Cutting an 11-site piece of the triangular lattice into fragments: lower bounds in the Hubbard model

The sites, with one orbital each, lie on a triangular grid:

 1   2
   3   4   5   6   7
         8   9  10
          11

The 18 nearest-neighbour bonds are 1–2–…–7, 8–9–10, 1–3, 2–4, 4–8, 5–8, 5–9, 6–9, 6–10, 7–10, 8–11 and 9–11. The Hamiltonian is H = −t Σ hᵢⱼ + U Σ nᵢ↑nᵢ↓, where hᵢⱼ = Σσ (c†ᵢσ cⱼσ + h.c.) hops along a bond. Here t = −1 and U = 8, so energies are in units of |t|.

We bound E₀, the lowest energy of this finite lattice model with 10 electrons, using interacting pieces of at most six sites.

Bounds are rounded outwards (lower ones down, upper ones up), unless marked “about”. Gaps and percentages come from the printed numbers.

From above, the best determinant found, with Sᶻ = 1, gives −5.196 and a Lanczos vector of spin 0 over 213,444 determinants gives E₀ ≤ −6.474, with a hopping energy of −9.24. For a lower bound, put xᵢ = nᵢ − 1 and qᵢ = xᵢ²/2. Since Σxᵢ = −1, the on-site terms equal 8Σqᵢ − 4, and any multiple μ(Σxᵢ + 1) can be subtracted. If H is cut into pieces, E₀ is at least the sum of their lowest eigenvalues, each taken over all electron numbers N and spins S (Anderson's bound).

Start with the bonds. Each term is shared equally among those of the 18 pieces that contain it. Here μ = −3.6, which leaves a constant of −0.4. Like pieces share a row.

piece | how many | N, S | energy ≥
h₁₂ + 4q₁ + (8/3)q₂ + 1.8x₁ + 1.2x₂ | 3 | 2, 0 | −0.953
h₂₃ + (8/3)(q₂ + q₃) + 1.2(x₂ + x₃) | 1 | 2, 0 | −1.071
h₂₄ + (8/3)q₂ + 2q₄ + 1.2x₂ + 0.9x₄ | 3 | 2, 0 | −1.156
h₄₅ + 2(q₄ + q₅) + 0.9(x₄ + x₅) | 4 | 2, 0 | −1.237
h₅₉ + 2q₅ + 1.6q₉ + 0.9x₅ + 0.72x₉ | 3 | 2, 0 | −1.297
h₆₇ + 2q₆ + 4q₇ + 0.9x₆ + 1.8x₇ | 2 | 2, 0 | −1.042
h₉,₁₀ + 1.6q₉ + (8/3)q₁₀ + 0.72x₉ + 1.2x₁₀ | 1 | 2, 0 | −1.219
h₉,₁₁ + 1.6q₉ + 4q₁₁ + 0.72x₉ + 1.8x₁₁ | 1 | 2, 0 | −1.109

So E₀ ≥ −0.4 − 3×0.953 − 1.071 − 3×1.156 − 4×1.237 − 3×1.297 − 2×1.042 − 1.219 − 1.109 = −21.049. The pieces' ground states disagree: ⟨q₁₀⟩ is 0.094 in {7, 10} but 0.137 in {9, 10} (the symmetry-averaged trial state has 0.057). Moving a little of a term to the piece where it contributes the higher energy raises the sum.

The next table tunes the shares, then adds a free-electron piece that spans the whole graph (its minimum is −Σ|one-electron levels|), and then lets overlapping pieces trade terms Sᵢ·Sⱼ, xᵢxⱼ and longer hops that cancel in the sum. Each entry has its own tuned μ. A piece that lies inside a larger one is dropped.

pieces | how many | sites in each | equal | tuned | free piece | trades | gap/hopping energy | seconds
bonds | 18 | 2 | −20.79 | −20.58 | −12.96 | −12.96 | 70% | 1.7
stars (a site and its neighbours) | 6 | 4–6 | −8.02 | −7.30 | −7.30 | −7.16 | 7.4% | 7.0
connected triples | 30 | 3 | −12.85 | −9.09 | −9.05 | −8.97 | 27% | 9.2
triangles | 8 | 3 | −9.96 | −9.14 | −9.07 | −9.02 | 28% | 1.4
connected sets of four | 49 | 4 | −12.53 | −7.87 | −7.87 | −7.72 | 13% | 52
fused triangles (joined in pairs where they share a bond) | 6 | 4 | −8.71 | −7.94 | −7.94 | −7.84 | 15% | 2.1

For the stars, the three steps remove 47%, 0% and 9% of the equal shares' gap. Without the free piece, the tuned bonds do worse than simply dropping U, which gives about −15.18.

Here is a whole certificate on the stars, with the shares from the column “tuned” rounded. Here μ = −2.03, which leaves a constant of −1.97. A piece's slack is its mean in the trial state less its bound.

piece | copies | N, S | energy ≥ | slack
h₁₂ + h₁₃ + 1.02h₂₃ + 0.6(h₂₄ + h₃₄) + 8q₁ + 6.49(q₂ + q₃) + 1.92q₄ + 2.03x₁ + 1.68(x₂ + x₃) + 0.78x₄ | 1 | 4, 0 | −1.215 | 0.075
−0.02h₂₃ + 0.4(h₂₄ + h₃₄) + 0.65h₄₅ + 0.58h₄₈ + 0.35h₅₈ + 1.51(q₂ + q₃) + 4.6q₄ + 1.99q₅ + 1.47q₈ + 0.35(x₂ + x₃ + x₈) + 0.94x₄ + 0.58x₅ | 1 | 5, 3/2 | −0.844 | 0.238
0.03(h₄₅ + h₅₈) + 0.02(h₄₈ + h₅₆) + 0.01(h₅₉ + h₆₉ + h₈₉) + 0.11q₄ + 0.26q₅ + 0.07q₆ + 0.12q₈ + 0.04q₉ + 0.02x₄ + 0.07x₅ + 0.01(x₆ + x₉) + 0.03x₈ | 1 | 5, 1/2 | −0.041 | 0.019
0.32h₄₅ + 0.4h₄₈ + 0.44h₅₈ + 0.18h₅₉ + 0.46h₈₉ + 0.49h₈,₁₁ + 0.41h₉,₁₁ + 1.37q₄ + 1.54q₅ + 3.96q₈ + 1.6q₉ + 3.59q₁₁ + 0.29x₄ + 0.37x₅ + 1.01x₈ + 0.45x₉ + 0.88x₁₁ | 1 | 4, 0 | −0.813 | 0.168
0.76h₅₆ + 0.52h₅₉ + h₆₇ + h₇,₁₀ + 0.74(h₆₉ + h₉,₁₀) + 0.89h₆,₁₀ + 2.88q₅ + 6.81q₆ + 8q₇ + 2.9q₉ + 6.89q₁₀ + 0.66x₅ + 1.79x₆ + 2.03x₇ + 0.57x₉ + 1.77x₁₀ | 1 | 4, 0 | −1.585 | 0.191
0.22h₅₆ + 0.18h₅₈ + 0.29h₅₉ + 0.25h₆₉ + 0.11h₆,₁₀ + 0.53h₈₉ + 0.51h₈,₁₁ + 0.26h₉,₁₀ + 0.59h₉,₁₁ + 1.33q₅ + 1.12q₆ + 2.45q₈ + 3.46q₉ + 1.11q₁₀ + 4.41q₁₁ + 0.35x₅ + 0.23x₆ + 0.64x₈ + x₉ + 0.26x₁₀ + 1.15x₁₁ | 1 | 6, 0 | −0.833 | 0.136

So E₀ ≥ −1.97 − 1.215 − 0.844 − 0.041 − 0.813 − 1.585 − 0.833 = −7.301. The slacks add up to 0.827, which is this certificate's gap, and 29% of that lies in the piece on {2, 3, 4, 5, 8}. The best entry in the table of all the cuts gives −7.16 ≤ E₀ ≤ −6.474.